CO₃²⁹⁺ as an irregular cluster: a lower bound from the local energy of a combination of Slater functions

An electron moves around these fixed nuclei, with positions (x, y, z) in bohr:
  1: charge 6 at (−0.14, 0.07, 0)
  2: charge 8 at (−0.09, −0.05, 0.01)
  3: charge 8 at (0.03, −0.04, −0.01)
  4: charge 8 at (0.12, 0.05, 0)
E is the ground-state energy. In atomic units, without the constant repulsion between the nuclei, H = −∇²/2 + V, where V is the sum over the nuclei of −(charge)/(distance from the nucleus). Write Δ for ∇².
A variational calculation with many Gaussians gives E ≈ −180.1 (computed). The task is to prove a lower bound without a basis set.

Terms that are alike share a coefficient, and are written as sums:
  Σ is over all the nuclei
  Σ_A is over nucleus 1
  Σ_C is over nucleus 3
  Σ_K is over the pair (2, 3), 0.12 apart
  Σ_L is over the pair (1, 2), 0.13 apart
  Σ_M is over the pair (3, 4), 0.13 apart
Inside a sum, a is the electron's distance from the first nucleus and b from the second. So |∇a| = 1 and Δa = 2/a, and c = ∇a·∇b is the cosine of the angle between the directions to the two nuclei. Also r² = x² + y² + z².

For a positive function P, which may have cusps but no kink across a surface, the local energy of φ = P is
  W = Hφ/φ = V − ΔP/(2P).
For any state ψ, integration by parts gives ⟨ψ|H − W|ψ⟩ = ∫|∇ψ − ψ∇φ/φ|²/2 ≥ 0, so E ≥ inf W (Barta's inequality). If P is a linear combination of fixed functions, W ≥ a given bound is one linear constraint on the coefficients for each point, so the best bound comes from linear programs, and needs no integrals. Only a few constraints are active. Adding a multiple of f to P changes W at the rate ((V − W)f − Δf/2)/P. The sum of these rates, weighted by the active constraints' Lagrange multipliers, is the rate at which the best bound starts to change, so it gives the coefficient's sign. The exception is an f that outgrows P far away, as a negative coefficient would then make P negative. Limits are for ε → 0⁺. Where W diverges, the constraint is that its leading coefficient is not negative, and the rates are those of that coefficient. The rates use the printed coefficients. Multipliers and optimized values are only computed. The multipliers add up to 1, apart from those where W diverges, and negligible ones are left out. “Proved” means that P > 0 and W ≥ the bound were verified for all configurations by interval arithmetic on boxes, with 1/r as a coordinate far away, and with each pole bounded through its coefficient. Proved bounds are rounded down, and the gaps and their percentages come from the bounds and E as printed.

Far away, W tends to −k²/2 if P falls off as exp(−kr), so the bound can only approach E if k ≤ √(−2E) ≈ 19.0. Start with equal orbitals on all the nuclei, P = Σ(exp(−17a)). At a nucleus, W has a pole with coefficient 17/P minus the charge. For one nucleus of each kind:
  nucleus 1: P ≈ 1.153, coefficient 8.744
  nucleus 2: P ≈ 1.254, coefficient 5.557
  nucleus 3: P ≈ 1.272, coefficient 5.365
  nucleus 4: P ≈ 1.145, coefficient 6.847
No pole is negative, and E ≥ −255 is proved, which leaves a gap of 75 to the computed E. W is lowest at (−0.03, 0.02, 0), 0.085 from nucleus 3, which is constraint (1).

Each new term comes from a scan of simple ones, with exponents and constants sized from the variational calculation. Every candidate in turn is added, with all the coefficients roughly optimized, and is set aside if that fails or makes them very large. One of the rest is picked by how close its bound comes to the computed E, with a penalty for a long formula. The other candidates shown are sampled afterwards, favouring those that gain, but leaving out any that beat it or nearly tie. Pairs of the candidates shown are tried too, though some may be skipped. A pair is kept only if it looks clearly better than those tried that include the term picked and have no tiny coefficient. These tries are reported only when they are adopted.

Round 1. About 120 candidates are tried for a term βf, including these:
  f = exp(−17√(0.01 + r²)), Δf = (289r²/(0.01 + r²) + 17r²/((0.01 + r²)√(0.01 + r²)) − 51/√(0.01 + r²)) exp(−17√(0.01 + r²)).
  f = Σ_M((a + b)² exp(−8.5a − 8.5b)), Δf = Σ_M((4(a + b)/a − 17(a + b)²/a + 4(a + b)/b − 17(a + b)²/b + 4(1 + c) − 68(1 + c)(a + b) + 144.5(1 + c)(a + b)²) exp(−8.5a − 8.5b)). It outgrows P far away, so β ≥ 0.
  f = Σ_L(exp(−17a − 8.5b)), Δf = Σ_L((−34/a − 17/b + 361.25 + 289c) exp(−17a − 8.5b)).
  f = Σ_C(a² exp(−30a)), Δf = Σ_C((6 − 180a + 900a²) exp(−30a)).
  f = Σ_L(exp(−30a − 30b)), Δf = Σ_L((−60/a − 60/b + 1800(1 + c)) exp(−30a − 30b)).
With all the coefficients optimized again:
  f | rate at (1) | best β | bound
  exp(−17√(0.01 + r²)) | 48 | 2.8 | −220
  Σ_M((a + b)² exp(−8.5a − 8.5b)) | 0.34 | 13 | −252
  Σ_L(exp(−17a − 8.5b)) | −1.4 | no gain (meaning under about 1% of what is left to gain)
  Σ_C(a² exp(−30a)) | 0.14 | 170 | −236
  Σ_L(exp(−30a − 30b)) | −1.6 | −1.9 | −251
Keep exp(−17√(0.01 + r²)), so that P = Σ(exp(−17a)) + β exp(−17√(0.01 + r²)).
With β = 3, E ≥ −220 is proved, which leaves a gap of 40.
At the optimum, the active constraint is:
  (1) (−0.092, 0.006, −0.001), 0.057 from nucleus 2: multiplier 1

Round 2. About 120 candidates are tried for a term γf, including these:
  f = Σ_L((b² − a²) exp(−60b)), Δf = Σ_L((120a²/b − 360b − 3600a² + 240ac + 3600b²) exp(−60b)).
  f = Σ_C(a² exp(−17a)), Δf = Σ_C((6 − 102a + 289a²) exp(−17a)). It outgrows P far away, so γ ≥ 0.
  f = Σ_L(exp(−3.4a − 13.6b)), Δf = Σ_L((−6.8/a − 27.2/b + 11.56(17 + 8c)) exp(−3.4a − 13.6b)).
  f = Σ_M(exp(−17a − 8.5b)), Δf = Σ_M((−34/a − 17/b + 361.25 + 289c) exp(−17a − 8.5b)).
  f = Σ_L(exp(−17b)/(0.3 + a)), Δf = Σ_L((−34/(b(0.3 + a)) + 289/(0.3 + a) − 2/(a(0.3 + a)²) + 34c/(0.3 + a)² + 2/(0.3 + a)³) exp(−17b)).
  f = Σ_A(exp(−17a)/(0.1 + a)), Δf = Σ_A((−34/(a(0.1 + a)) + 289/(0.1 + a) − 2/(a(0.1 + a)²) + 34/(0.1 + a)² + 2/(0.1 + a)³) exp(−17a)).
  f = Σ_K((a + b)² exp(−8.5a − 8.5b)), Δf = Σ_K((4(a + b)/a − 17(a + b)²/a + 4(a + b)/b − 17(a + b)²/b + 4(1 + c) − 68(1 + c)(a + b) + 144.5(1 + c)(a + b)²) exp(−8.5a − 8.5b)). It outgrows P far away, so γ ≥ 0.
With all the coefficients optimized again:
  f | rate at (1) | best γ | bound
  Σ_L((b² − a²) exp(−60b)) | 0.52 | 5.7 | −217
  Σ_C(a² exp(−17a)) | −0.041 | no gain
  Σ_L(exp(−3.4a − 13.6b)) | 41 | 0.29 | −214
  Σ_M(exp(−17a − 8.5b)) | −3.7 | −0.15 | −219
  Σ_L(exp(−17b)/(0.3 + a)) | 110 | 0.077 | −213
  Σ_A(exp(−17a)/(0.1 + a)) | −110 | −0.044 | −215
  Σ_K((a + b)² exp(−8.5a − 8.5b)) | −0.51 | no gain
Keep Σ_L(exp(−17b)/(0.3 + a)), so that P = Σ(exp(−17a)) + β exp(−17√(0.01 + r²)) + γ Σ_L(exp(−17b)/(0.3 + a)).
With γ = 0.08 and β = 4, E ≥ −214 is proved, which leaves a gap of 34.
At the optimum, the active constraints are:
  (1) (0.09, 0, −0.01), 0.059 from nucleus 4: multiplier 0.67
  (2) (−0.04, −0.06, 0), 0.052 from nucleus 2: multiplier 0.33

Round 3. So far k = 17. Try other values in P = Σ(exp(−ka)) + β exp(−k√(0.01 + r²)) + γ Σ_L(exp(−kb)/(0.3 + a)), optimizing the coefficients for each:
  k = 13: −240.8
  k = 15: −223.1
  k = 16: −216.5
  k = 17: −213.2
  k = 18: −213.1
Keep k = 18, so that P = Σ(exp(−18a)) + β exp(−18√(0.01 + r²)) + γ Σ_L(exp(−18b)/(0.3 + a)).
With γ = 0.09 and β = 5, E ≥ −214 is proved, which leaves a gap of 34.
At the optimum, the active constraints are:
  (1) (0.09, −0.004, −0.007), 0.062 from nucleus 4: multiplier 0.86
  (2) (−0.1, 0.01, −0.01), 0.064 from nucleus 2: multiplier 0.14

Round 4. About 120 candidates are tried for a term δf, including these:
  f = Σ_M(exp(−9a − 9b)/(a + b)), Δf = Σ_M((−18/(a(a + b)) − 18/(b(a + b)) + 162(1 + c)/(a + b) − 2/(a(a + b)²) − 2/(b(a + b)²) + 36(1 + c)/(a + b)² + 4(1 + c)/(a + b)³) exp(−9a − 9b)).
  f = Σ_K(exp(−30a − 30b)), Δf = Σ_K((−60/a − 60/b + 1800(1 + c)) exp(−30a − 30b)).
  f = Σ_K(exp(−15a − 15b)), Δf = Σ_K((−30/a − 30/b + 450 + 450c) exp(−15a − 15b)).
  f = x exp(−30√(0.01 + r²)), Δf = (900r²x/(0.01 + r²) + 30r²x/((0.01 + r²)√(0.01 + r²)) − 150x/√(0.01 + r²)) exp(−30√(0.01 + r²)).
  f = z² exp(−18√(0.01 + r²))/(0.01 + r²), Δf = (2/(0.01 + r²) − 126z²/((0.01 + r²)√(0.01 + r²)) − 14z²/(0.01 + r²)² + 324r²z²/(0.01 + r²)² + 90r²z²/((0.01 + r²)²√(0.01 + r²)) + 8r²z²/(0.01 + r²)³) exp(−18√(0.01 + r²)).
With all the coefficients optimized again:
  f | rates at (1), (2) | weighted sum | best δ | bound
  Σ_M(exp(−9a − 9b)/(a + b)) | 750, −20 | 640 | 0.0089 | −209
  Σ_K(exp(−30a − 30b)) | −0.52, −1.4 | −0.64 | no gain
  Σ_K(exp(−15a − 15b)) | −4.7, −3.3 | −4.5 | no gain
  x exp(−30√(0.01 + r²)) | 0.30, −0.20 | 0.23 | 16 | −211
  z² exp(−18√(0.01 + r²))/(0.01 + r²) | −4.3, −3.2 | −4.1 | −1.9 | −208
Keep z² exp(−18√(0.01 + r²))/(0.01 + r²), so that P = Σ(exp(−18a)) + β exp(−18√(0.01 + r²)) + γ Σ_L(exp(−18b)/(0.3 + a)) + δz² exp(−18√(0.01 + r²))/(0.01 + r²).
With δ = −1.9, γ = 0.14 and β = 6.8, E ≥ −209 is proved, which leaves a gap of 29.

So far, P = Σ(exp(−18a)) + 6.8 exp(−18√(0.01 + r²)) + 0.14 Σ_L(exp(−18b)/(0.3 + a)) − 1.9z² exp(−18√(0.01 + r²))/(0.01 + r²)
gives E ≥ −209. The gap is 16% of the binding energy, −E.

The search went further. Those steps are left out, as each gained little or was not proved, but they did lead to a better bound. The best one proved is E ≥ −207, which leaves a gap of 27, and comes from
  P = Σ(exp(−18a)) + 6.9 exp(−18√(0.01 + r²)) + 0.14 Σ_L(exp(−18b)/(0.3 + a)) − 2z² exp(−18√(0.01 + r²))/(0.01 + r²) − 4y² exp(−18√(0.03 + r²))/(0.03 + r²).